Temple's bound for H₅⁴⁺ as a piece of the face-centred cubic lattice

Nuclei 1–5, each of charge 1, are fixed at (0,0,0), (1,1,0), (1,2,1), (2,2,2) and (3,3,2), in units of 2.5/√2. An electron in ℝ³, at distances r₁, …, r₅ from them, has H = −½Δ − 1/r₁ − … − 1/r₅ in atomic units. We enclose its ground energy E from a trial function's mean ⟨H⟩ and variance σ².

Bounds are rounded outwards (lower ones down, upper ones up), and gaps come from the printed numbers. Each basis's ⟨H⟩ and Eckart's numerator are rounded up, and ρ and Eckart's denominator down.

The point group C₂ makes the sites within {1,5} and {2,4} equivalent. The distances, which the sums use unrounded, are
site | to 1 | to 2 | to 3 | to 4 | to 5 | others' charge/distance, summed | ⟨H⟩ in its 1s orbital
1 | 0 | 2.5 | 4.33 | 6.12 | 8.29 | 0.915 | −1.41
2 | 2.5 | 0 | 2.5 | 4.33 | 6.12 | 1.19 | −1.68
3 | 4.33 | 2.5 | 0 | 2.5 | 4.33 | 1.26 | −1.74

The ground state has no node, so the group leaves it unchanged, and all trial functions below are invariant too. If ρ is at most the next level of that symmetry, then ⟨(H−E)(H−ρ)⟩ ≥ 0, so E ≥ ⟨H⟩ − σ²/(ρ − ⟨H⟩) once ⟨H⟩ < ρ. Birman–Schwinger with N Sturmian shells on each of the 5 sites and a bounded tail certifies these floors under the first three such levels:
N | lowest | second | third | time
2 | −2.79 | −2.73 | −2.68 | 20 ms
4 | −2.01 | −1.78 | −1.64 | 30 ms
6 | −1.90 | −1.58 | −1.39 | 80 ms
8 | −1.88 | −1.53 | −1.32 | 0.3 s
11 | −1.866 | −1.509 | −1.283 | 2.3 s
So take ρ = −1.51.

As a first trial function u, add up
e^(−0.5rᵢ²) + e^(−3rᵢ²) for i = 1,5;
6e^(−0.5rᵢ²) + 4e^(−3rᵢ²) for i = 2,4;
e^(−0.1r₃²) + 10e^(−0.5r₃²) + 6e^(−3r₃²).
With T = −½Δ and V = T − H, normalized u has ⟨T⟩ = 0.569, ⟨V⟩ = 2.399, ‖Tu‖² = 1.0880, 2⟨Tu,Vu⟩ = 4.2025 and ⟨V²⟩ = 6.7926. So ⟨H⟩ is in [−1.831, −1.830] and σ² = ‖Hu‖² − ⟨H⟩² ≈ 1.0880 − 4.2025 + 6.7926 − 3.3504, from unrounded integrals, is at most 0.328, which gives E ≥ −1.831 − 0.328/0.32 ≥ −2.86.

Now give each site Gaussians with exponents 0.025×2.5ʲ, j = 0–31 for s, 1–10 for p, 1–6 for d and 2–4 for f, and keep their combinations of that symmetry; the interval integrals take 5.7 s. Temple uses the Ritz vector, and Lehmann's bound is Temple's maximized over the basis, which grows in j or in angular momentum, whichever gives the smaller σ². The split is the percentage of σ² within 0.12 of a site, from 0.12 to 1.2, and beyond 1.2 (uncertified).
basis | size | ⟨H⟩ | σ² ≤ | split | Temple | Lehmann | its gap/(−E)
s, j≤3 | 12 | −1.794 | 0.344 | 38/52/10 | −3.01 | −2.87 | 58%
s, j≤6 | 21 | −1.842 | 0.231 | 80/15/5 | −2.54 | −2.42 | 31%
s, j≤10 | 33 | −1.843 | 0.0630 | 66/16/18 | −2.04 | −2.02 | 9.5%
s, j≤15 | 48 | −1.8439 | 0.0255 | 17/39/44 | −1.921 | −1.918 | 4.0%
sp, j≤15 | 118 | −1.8597 | 0.00577 | 73/14/13 | −1.877 | −1.876 | 0.88%
sp, j≤20 | 133 | −1.85977 | 0.00198 | 21/41/38 | −1.8655 | −1.8653 | 0.30%
spd, j≤20 | 211 | −1.86022 | 0.000585 | 73/16/11 | −1.8619 | −1.8619 | 0.090%
spd, j≤25 | 226 | −1.860220 | 0.000212 | 25/43/32 | −1.86083 | −1.86075 | 0.028%
spdf, j≤25 | 277 | −1.860241 | 6.50×10⁻⁵ | 72/15/13 | −1.86043 | −1.86041 | 0.0091%
spdf, j≤31 | 295 | −1.8602415 | 2.44×10⁻⁵ | 26/41/33 | −1.860312 | −1.860288 | 0.0025%
In the last row Temple's bound is 2.44×10⁻⁵/0.350 ≈ 7.0×10⁻⁵ under ⟨H⟩, and beats the Sturmian floor −1.866.

Raising the top exponent from 6.1 to 238 divides σ² by 3.7 and lifts Temple's bound by 0.50, while the unrounded ⟨H⟩ moves by 0.002. A missing cusp costs variance in proportion to (charge × ψ)² at the site. The best ψ has |ψ| = 0.066 at {1,5}, |ψ| = 0.28 at {2,4} and |ψ| = 0.44 at {3}, which, counting every site, predicts shares of 2%, 44% and 54%; within 0.12 of the sites, the row s, j≤6 has 2%, 44% and 54% (rounded to total 100%).

Leaving out some of the 295 functions moves the two unrounded bounds as follows:
left out | ⟨H⟩ rises by | Lehmann falls by
j>10 | 6.3×10⁻⁶ | 0.11
exponents up to 0.0625 | 1.2×10⁻⁶ | 4.8×10⁻⁶
p | 0.00093 | 0.0090
d | 0.00030 | 0.0027
f | 2.1×10⁻⁵ | 0.00034
those on {1,5} | 0.0016 | 0.0011
those on {2,4} | 0.027 | 0.036
those on {3} | 0.030 | 0.017

The second level's floor from N = 2, −2.73, is under E itself and can't serve as ρ. With ρ = −1.78 from N = 4, Temple's last gap would be 0.00030 in place of 7.0×10⁻⁵. Ignoring symmetry, ρ couldn't exceed the first excited level, about −1.678 (uncertified), which would widen the gap at least 1.9-fold. Lehmann's method with two levels under ρ = −1.29 gives E ≥ −1.860270. Its floor for the second level of this symmetry, with the second Ritz value, puts that level in [−1.497838, −1.497767], which is [0.362403, 0.362503] above E. By Eckart's inequality, at most (⟨H⟩ − E)/(ρ − E) ≤ 2.9×10⁻⁵/0.350 ≤ 8.3×10⁻⁵ of the last Ritz vector's squared norm lies outside the true state. Altogether −1.86027 ≤ E ≤ −1.8602415.